Onsager's bound for 21 line charges in a round harmonic trap

21 classical line charges (or point vortices) move in a plane: 8 of kind A (charge q = 3, stiffness s = 1), 3 of kind B (charge q = 2, stiffness s = 3) and 10 of kind C (charge q = 1, stiffness s = 8). A pair at distance r has the energy −qq′ ln r, and the trap gives each particle qsρ²/2, where ρ is its distance from the centre. Enclose the lowest energy E₀.

Bounds are rounded outwards (lower ones down, upper ones up). Percentage gaps come from the printed bounds.

Onsager's idea is to smear each charge over a disc of radius a. By Newton's theorem that can only lower the repulsions, and it adds the self-energy q²(1/8 − ½ ln a). The result is a charged fluid, whose energy is convex in its density, so it can't lie below the fluid's equilibrium.

The fluid. A layer that encloses the charge y balances at ρ² = y/s, and adds (y/2)(1 − ln(y/s)) per unit charge, whose integral is y²(3/8 − ¼ ln(y/s)). Stiffer kinds lie inside, with empty gaps between them.
kind | y | ρ | energy
C | 0 to 10 | 0 to 1.118 | 31.921
B | 10 to 16 | 1.826 to 2.309 | −18.535
A | 16 to 40 | 4 to 6.325 | −794.106
The total is −780.720.

Smearing also raises a particle's trap energy by (1/4)qsa². The two costs are least at a² = q/s, when the disc has the fluid's density, and then total q²(3/8 − ½ ln a). The table uses the unrounded a.
kind | a | cost each | cost in all
A | 1.7321 | 0.90312 | 7.225
B | 0.8165 | 1.90547 | 5.716
C | 0.3536 | 0.89486 | 8.949
Subtracting 21.890 gives E₀ ≥ −802.61.

The best of 300 numerical descents gives −802.61 ≤ E₀ ≤ −796.64. Its particles lie at these ρ:
kind | fluid | crystal | 2a | median distance to the nearest particle of any kind
A | 4.00–6.32 | 8 at 5.08–5.19 | 3.46 | 3.53
B | 1.83–2.31 | 3 at 1.99 | 1.63 | 1.29
C | 0.00–1.12 | 2 at 0.28, 3 at 0.70–0.73, 5 at 0.89–0.91 | 0.71 | 0.61

Overlapping discs account for 0.2% of the gap (uncertified, from unrounded values): 11 CC pairs within 0.71, the closest at 0.56. The rest is the smeared crystal's energy above the fluid's. Relative to Σq² = 94, the gap is 6.4%. Other shapes, each at its best size, do no better:
smearing | lower bound | gap
hollow rings | −807.2 | 11%
Gaussian clouds | −804.43 | 8.3%
discs of one radius, 0.878 | −822.1 | 27%